Grand potential of free fermions on a three-dimensional net with coordination 6 at T = 1

The infinite net has sites A, B and C in each cell (r₁,r₂,r₃). The bonds are A–B(−1,0,0), A–B(−1,−1,0), A–B(−1,0,−1), A–C, A–C(0,−1,0), A–C(0,0,−1), B–C, B–C(0,−1,0), B–C(0,0,−1) and their translates, where a bare letter means cell 0. Spinless fermions hop with the one-particle matrix h, whose elements are −1 on every bond, with site energies 1 measured from the chemical potential. With Boltzmann's constant 1, bound W = 1/2 − T ln 2 − Ω, where Ω is the grand potential per site.

Bounds are rounded outwards (lower ones down, upper ones up), and the gaps between them come from the printed numbers.

Over h's eigenvalues ε, Ω = ⟨ε⟩/2 − T⟨ln 2cosh(ε/2T)⟩. So W is the mean of g(x) = ln cosh((1/2)√x) over the spectrum of x = h². As a sum of T ln(1 + x/ν²) over Matsubara frequencies ν, g has derivatives of alternating sign. The largest absolute row sum of h is 7, so x ≤ 49.

Summing the squares in a row of hᵏ gives the diagonal of h²ᵏ.
At A and C, h²: 7×1² = 7; h⁴: 7² + 3² + 15×2² + 9×1² = 127; h⁶: 19² + 6×18² + 9² + 15×6² + 6×5² + 21×3² + 6×2² + 12×1² = 3301; h⁸: 127² + 78² + 6×64² + 9×60² + 6×38² + 3×34² + 6×24² + 6×20² + 15² + 27×12² + 18×8² + 3×7² + 6×6² + 24×4² + 6×3² + 6×2² + 12×1² = 103279.
At B, h²: 7×1² = 7; h⁴: 7² + 2×3² + 12×2² + 12×1² = 127; h⁶: 19² + 6×18² + 2×9² + 12×6² + 6×5² + 24×3² + 6×2² + 12×1² = 3301; h⁸: 127² + 2×78² + 6×64² + 6×60² + 12×38² + 6×24² + 6×20² + 24×12² + 18×8² + 6×7² + 6×6² + 24×4² + 12×3² + 12×1² = 103279.

For k = 0, 1, …, the moments mₖ = ⟨xᵏ⟩ begin 1, 7, 127, 3301, 103279, 3595177, 133789789, 5207248879. The means of (49 − x)xᵏ begin 42, 216, 2922, 58470, 1465494, 42373884.

A Gauss, Radau or Lobatto rule replaces the spectrum by a few weighted nodes with the same moments up to order K, fixing none, one or both ends of x's range as nodes. The others are the roots of a polynomial that is orthogonal under the weight which vanishes at those ends. The rule integrates a Hermite interpolant of g, whose remainder has one sign, so rules with a node at 0 give lower bounds and the others upper bounds.
K = 1: Lobatto gives (6/7) g(0) + (1/7) g(49), so W ≥ 0.401.
   Gauss gives g(7), so W ≤ 0.699.
K = 2: Radau gives (78/127) g(0) + (49/127) g(127/7), so W ≥ 0.559.
   Radau gives (294/307) g(36/7) + (13/307) g(49) ≈ 0.5164 + 0.1189, so W ≤ 0.636.
K = 3: Lobatto gives 0.5313 g(0) + 0.4501 g(487/36) + 0.01859 g(49) ≈ 0 + 0.527 + 0.052, so W ≥ 0.579.
   Gauss, from the roots of 13x² − 402x + 1163, gives 0.845905 g(3.2305) + 0.154095 g(27.693) ≈ 0.30358 + 0.29944, so W ≤ 0.604.
K = 4: Radau, from the roots of 1163x² − 50621x + 369972, gives 0.4415 g(0) + 0.48599 g(9.2926) + 0.072558 g(34.234) ≈ 0 + 0.42640 + 0.16218, so W ≥ 0.5885.
   Radau, from the roots of 2113x² − 50683x + 113651, gives 0.7777 g(2.504) + 0.21224 g(21.483) + 0.01007 g(49) ≈ 0.2216 + 0.3468 + 0.0283, so W ≤ 0.5967.
K = 5: Lobatto, from the roots of 113651x² − 4047149x + 23984238, gives 0.3959 g(0) + 0.4906158 g(7.510033) + 0.10749163 g(28.100292) + 0.00601864 g(49) ≈ 0 + 0.3628688 + 0.2109322 + 0.0168989, so W ≥ 0.5906.
   Gauss, from the roots of 27221x³ − 1509701x² + 18705600x − 29063694, gives 0.68817 g(1.8093) + 0.27059 g(15.445) + 0.04124 g(38.21) ≈ 0.1452 + 0.3494 + 0.0990, so W ≤ 0.5936.

Gaps are relative to the last row's midpoint, W ≈ 0.592, and some odd K are skipped.
K | W ≥ | W ≤ | gap/W
6 | 0.5917 | 0.5928 | 0.19%
7 | 0.59200 | 0.59239 | 0.066%
8 | 0.59213 | 0.59228 | 0.025%
10 | 0.592195 | 0.592217 | 0.0037%
12 | 0.5922041 | 0.5922073 | 0.00054%
14 | 0.59220543 | 0.59220590 | 7.9×10⁻⁵%
These rules and 14 exact moments took 0.4 s. The high-temperature series begins 7/8 − 127/192 + 3301/2880 − 1755743/645120 ≈ −1.362, with growing terms from the second on. Over a range of T, K = 8 gives:
T | W ≥ | W ≤
4 | 0.209392 | 0.209393
2 | 0.377906 | 0.377907
1 | 0.59213 | 0.59228
1/2 | 0.7821 | 0.7873
1/4 | 0.901 | 0.928

Now reverse the hopping's sign on the bond A–C and its translates.
At A and C, h²: 7×1² = 7; h⁴: 7² + 11×2² + 10×1² = 103; h⁶: 19² + 2×16² + 3×14² + 10² + 5×6² + 2×4² + 16×3² + 10×2² + 24×1² = 1981.
At B, h²: 7×1² = 7; h⁴: 7² + 12×2² + 14×1² = 111; h⁶: 19² + 4×16² + 2×14² + 6×6² + 4×4² + 20×3² + 8×2² + 24×1² = 2293.
The moments become 1, 7, 317/3, 2085, 141517/3, 1159977, …, first differing at m₂. With the same K for both models, it takes K = 4 to prove that this lowers Ω, by W ≥ 0.6093 against the old bound, W ≤ 0.5967.